Eight impenetrable particles of unequal masses

Point particles of masses 1, 1, 3, 3, 1, 1, 1 and 3 keep that order in a hard box of length 1. H = −Σ(1/mᵢ)∂ᵢ², and ψ vanishes at every contact, so this is a billiard in an 8-simplex. Bound its ground energy E, in units of π².

Bounds are rounded outwards (lower ones down, upper ones up). Percentages come from the printed bounds.

Equal masses m are free fermions with E = 204/m, and adding mass lowers E, so 68 ≤ E ≤ 204.

Let s₀, …, s₈ be the gaps. Their product φ is positive, and its local energy Hφ/φ, whose minimum is a lower bound (Barta), is 2/(s₀s₁) + 2/(s₁s₂) + 2/(3s₂s₃) + 2/(3s₃s₄) + 2/(s₄s₅) + 2/(s₅s₆) + 2/(s₆s₇) + 2/(3s₇s₈). Apply AM–GM with the weights (8, 6, 4, 4, 7, 6, 6, 5)/46. The resulting monomial is least at s = (8, 14, 10, 8, 11, 13, 12, 11, 5)/92, so π²E ≥ 8×46³/(5⁵·6¹⁸·7⁷·8²⁴·10¹⁰·11²²·12²⁰·13¹³·14¹⁴·15⁵)^(1/46), or E ≥ 87.23.

Dropping the kinetic energy of every (k + 1)-th particle turns it into a wall that may stand anywhere. A block between walls costs e/length², and by Hölder the blocks together cost at least (Σ∛e)³. Unequal blocks are triangles and tetrahedra, certified by finite elements. Their e and all cube roots are rounded down.

k | frozen particles | blocks' masses and e | cost
1 | 1, 3, 5, 7 | (1) 1; (3) 1/3; (1) 1; (3) 1/3 | (1 + 0.693 + 1 + 0.693)³ ≥ 38.82
1 | 2, 4, 6, 8 | (1) 1; (3) 1/3; (1) 1; (1) 1 | (1 + 0.693 + 1 + 1)³ ≥ 50.36
2 | 1, 4, 7 | (1, 3) 3.111; (1, 1) 5; (3) 1/3 | (1.459 + 1.709 + 0.693)³ ≥ 57.55
2 | 2, 5, 8 | (1) 1; (3, 3) 5/3; (1, 1) 5 | (1 + 1.185 + 1.709)³ ≥ 59.04
2 | 3, 6 | (1, 1) 5; (3, 1) 3.111; (1, 3) 3.111 | (1.709 + 1.459 + 1.459)³ ≥ 99.06
3 | 1, 5 | (1, 3, 3) 7.330; (1, 1, 3) 10.12 | (1.942 + 2.163)³ ≥ 69.17
3 | 2, 6 | (1) 1; (3, 3, 1) 7.330; (1, 3) 3.111 | (1 + 1.942 + 1.459)³ ≥ 85.24
3 | 3, 7 | (1, 1) 5; (3, 1, 1) 10.12; (3) 1/3 | (1.709 + 2.163 + 0.693)³ ≥ 95.13
3 | 4, 8 | (1, 1, 3) 10.12; (1, 1, 1) 14 | (2.163 + 2.410)³ ≥ 95.63

Each particle moves in k of its k + 1 rows, so E ≥ 38.82 + 50.36 ≥ 89.18, E ≥ (57.55 + 59.04 + 99.06)/2 ≥ 107.8 and E ≥ (69.17 + 85.24 + 95.13 + 95.63)/3 ≥ 115.0. From above, try Πsᵃ, with a power a for each gap.

gap | adjacent Σ1/m | a | Σ(1/m)/(2a − 1) | mean s
s₀ | 1 | 5/4 | 2/3 | 3.5/35.5 = 0.099
s₁ | 1 + 1 = 2 | 7/4 | 4/5 | 4.5/35.5 = 0.127
s₂ | 1 + 1/3 = 4/3 | 3/2 | 2/3 | 4/35.5 = 0.113
s₃ | 1/3 + 1/3 = 2/3 | 5/4 | 4/9 | 3.5/35.5 = 0.099
s₄ | 1/3 + 1 = 4/3 | 3/2 | 2/3 | 4/35.5 = 0.113
s₅ | 1 + 1 = 2 | 7/4 | 4/5 | 4.5/35.5 = 0.127
s₆ | 1 + 1 = 2 | 7/4 | 4/5 | 4.5/35.5 = 0.127
s₇ | 1 + 1/3 = 4/3 | 3/2 | 2/3 | 4/35.5 = 0.113
s₈ | 1/3 | 1 | 1/3 | 3/35.5 = 0.085

With Σ(2a + 1) = 35.5 and the fourth column's sum, Dirichlet's integral gives π²E ≤ 34.5×33.5×(263/45)/4. A polynomial factor improves on it:

degree | terms | E ≤ | excess over 115.0 | time
0 | 1 | 171.1 | 49% | 8 ms
1 | 9 | 169.4 | 47% | 8 ms
2 | 45 | 157.0 | 37% | 10 ms
3 | 165 | 153.9 | 34% | 60 ms

So 115.0 ≤ E ≤ 153.9, where the lower bound is that of k = 3. The last trial state has the mean gaps (0.102, 0.130, 0.113, 0.091, 0.114, 0.131, 0.131, 0.114, 0.074).